A sum of squares for eight Majorana fermions with five couplings

The γᵢ are Hermitian, with γᵢγⱼ + γⱼγᵢ = 2δᵢⱼ, and act on 16 states, of both fermion parities. A string is a Hermitian product such as iγ₁γ₂, and squares to 1. Enclose the lowest eigenvalue E₀ of
  (a) H = 2iγ₂γ₅ − 2iγ₃γ₇ − 2iγ₄γ₅ + 2iγ₇γ₈ − γ₁γ₆γ₇γ₈
  (b) H = 2iγ₂γ₅ − 2iγ₃γ₇ + 2iγ₄γ₅ − 3iγ₇γ₈ + γ₁γ₆γ₇γ₈
  (c) H = 3iγ₂γ₅ + 4iγ₃γ₇ + 2iγ₄γ₅ + 4iγ₇γ₈ + 2γ₁γ₆γ₇γ₈

Bounds are rounded outwards (lower ones down, upper ones up). Unless stated otherwise, percentages come from the rounded numbers as printed.

(a) Giving each term its own lowest eigenvalue, E₀ ≥ −9. The aim is to write the energy as a constant plus squares A†A, whose means cannot be negative. Take
  A₁ = 2 − 4iγ₃γ₇ + 2γ₃γ₈ − iγ₁γ₃γ₆γ₈
    A₁†A₁ = 25 − 16iγ₃γ₇ + 16iγ₇γ₈ − 8γ₁γ₆γ₇γ₈ + 4iγ₁γ₆
  A₂ = 3 + 2iγ₂γ₅ − 2iγ₄γ₅
    A₂² = 17 + 12iγ₂γ₅ − 12iγ₄γ₅
Let W = 3A₁†A₁ + 4A₂², and compare it with the energy term by term:
operator | coefficient in W | in 24H
iγ₂γ₅ | 4·12 = 48 | 48
iγ₃γ₇ | 3·(−16) = −48 | −48
iγ₄γ₅ | 4·(−12) = −48 | −48
iγ₇γ₈ | 3·16 = 48 | 48
γ₁γ₆γ₇γ₈ | 3·(−8) = −24 | −24
iγ₁γ₆ | 3·4 = 12 | 0
1 | 3·25 + 4·17 = 143 | 0
So 24H = W − 143 − 12iγ₁γ₆. As ⟨W⟩ ≥ 0 and no string's mean exceeds 1 in size, E₀ ≥ (−143 − 12)/24 = −155/24 ≥ −6.4584.

For an upper bound, start from the uniform mixture with iγ₄γ₅ = iγ₁γ₆ = 1, iγ₇γ₈ = −1. With c = cos θ and s = sin θ, U = exp(iθG/2) has U†PU = cP + i·sPG if P anticommutes with G. Apply U in turn for
  G = iγ₂γ₄, c₁ = 21/29, s₁ = 20/29
  G = iγ₃γ₈, c₂ = 4/5, s₂ = −3/5
Only products of the fixed strings have nonzero means in the starting state, so ⟨iγ₂γ₅⟩ = −s₁ = −20/29, ⟨iγ₃γ₇⟩ = −s₂ = 3/5, ⟨iγ₄γ₅⟩ = c₁ = 21/29, ⟨iγ₇γ₈⟩ = −c₂ = −4/5, ⟨γ₁γ₆γ₇γ₈⟩ = c₂ = 4/5. This gives ⟨H⟩ = 2·(−20/29) − 2·(3/5) − 2·(21/29) + 2·(−4/5) − 4/5 = −932/145 ≤ −6.4275.

Hence −6.4584 ≤ E₀ ≤ −6.4275, a gap of 0.48% of the trial energy's depth below the spectrum's mean (at 0). Numerically (uncertified) E₀ ≈ −6.4340, so the lower bound has 79% of the slack. Of the unrounded lower bound's slack in the ground state, in shares rounded to add up, the squares in turn hold 80%, 20%, and the leftover terms 0%.

(b) Term by term, E₀ ≥ −10. Take
  A₁ = 3 + 2iγ₂γ₅ + 2iγ₄γ₅
    A₁² = 17 + 12iγ₂γ₅ + 12iγ₄γ₅
  A₂ = 9γ₇ + 4iγ₃ − 6iγ₈ + 2γ₁γ₆γ₈
    A₂†A₂ = 137 − 72iγ₃γ₇ − 108iγ₇γ₈ + 36γ₁γ₆γ₇γ₈ + 24iγ₁γ₆
Let W = 6A₁² + A₂†A₂:
operator | in W | in 36H
iγ₂γ₅ | 6·12 = 72 | 72
iγ₃γ₇ | −72 | −72
iγ₄γ₅ | 6·12 = 72 | 72
iγ₇γ₈ | −108 | −108
γ₁γ₆γ₇γ₈ | 36 | 36
iγ₁γ₆ | 24 | 0
1 | 6·17 + 137 = 239 | 0
So 36H = W − 239 − 24iγ₁γ₆. Thus E₀ ≥ (−239 − 24)/36 = −263/36 ≥ −7.3056.

For an upper bound, start from the uniform mixture with iγ₄γ₅ = −1, iγ₁γ₆ = iγ₇γ₈ = 1. Apply U in turn for
  G = iγ₂γ₄, c₁ = 21/29, s₁ = −20/29
  G = iγ₃γ₈, c₂ = 15/17, s₂ = 8/17
Then ⟨iγ₂γ₅⟩ = s₁ = −20/29, ⟨iγ₃γ₇⟩ = s₂ = 8/17, ⟨iγ₄γ₅⟩ = −c₁ = −21/29, ⟨iγ₇γ₈⟩ = c₂ = 15/17, ⟨γ₁γ₆γ₇γ₈⟩ = −c₂ = −15/17. This gives ⟨H⟩ = 2·(−20/29) − 2·(8/17) + 2·(−21/29) − 3·(15/17) − 15/17 = −3598/493 ≤ −7.2981.

Hence −7.3056 ≤ E₀ ≤ −7.2981, a gap of 0.10% of the trial energy's depth below the spectrum's mean (at 0). Numerically E₀ ≈ −7.30056, so the lower bound has 67% of the slack. The squares hold 98%, 2%, and the leftover terms 0%.

(c) Term by term, E₀ ≥ −15. Take
  A₁ = 4γ₅ − 3iγ₂ − 2iγ₄
    A₁†A₁ = 29 + 24iγ₂γ₅ + 16iγ₄γ₅
  A₂ = 4γ₇ − 2iγ₃ + 2iγ₈ + γ₁γ₆γ₈
    A₂†A₂ = 25 + 16iγ₃γ₇ + 16iγ₇γ₈ + 8γ₁γ₆γ₇γ₈ − 4iγ₁γ₆
Let W = A₁†A₁ + 2A₂†A₂:
operator | in W | in 8H
iγ₂γ₅ | 24 | 24
iγ₃γ₇ | 2·16 = 32 | 32
iγ₄γ₅ | 16 | 16
iγ₇γ₈ | 2·16 = 32 | 32
γ₁γ₆γ₇γ₈ | 2·8 = 16 | 16
iγ₁γ₆ | 2·(−4) = −8 | 0
1 | 29 + 2·25 = 79 | 0
So 8H = W − 79 + 8iγ₁γ₆. Thus E₀ ≥ (−79 − 8)/8 = −87/8 = −10.875.

For an upper bound, start from the uniform mixture with iγ₄γ₅ = iγ₁γ₆ = iγ₇γ₈ = −1. Apply U in turn for
  G = iγ₂γ₄, c₁ = 3/5, s₁ = −4/5
  G = iγ₃γ₈, c₂ = 4/5, s₂ = 3/5
Then ⟨iγ₂γ₅⟩ = s₁ = −4/5, ⟨iγ₃γ₇⟩ = −s₂ = −3/5, ⟨iγ₄γ₅⟩ = −c₁ = −3/5, ⟨iγ₇γ₈⟩ = ⟨γ₁γ₆γ₇γ₈⟩ = −c₂ = −4/5. This gives ⟨H⟩ = 3·(−4/5) + 4·(−3/5) + 2·(−3/5) + 4·(−4/5) + 2·(−4/5) = −54/5 = −10.8.

Hence −10.875 ≤ E₀ ≤ −10.8, a gap of 0.69% of the trial energy's depth below the spectrum's mean (at 0). Numerically E₀ ≈ −10.8167, so the lower bound has 78% of the slack. The squares hold 33%, 67%, and the leftover terms 0%.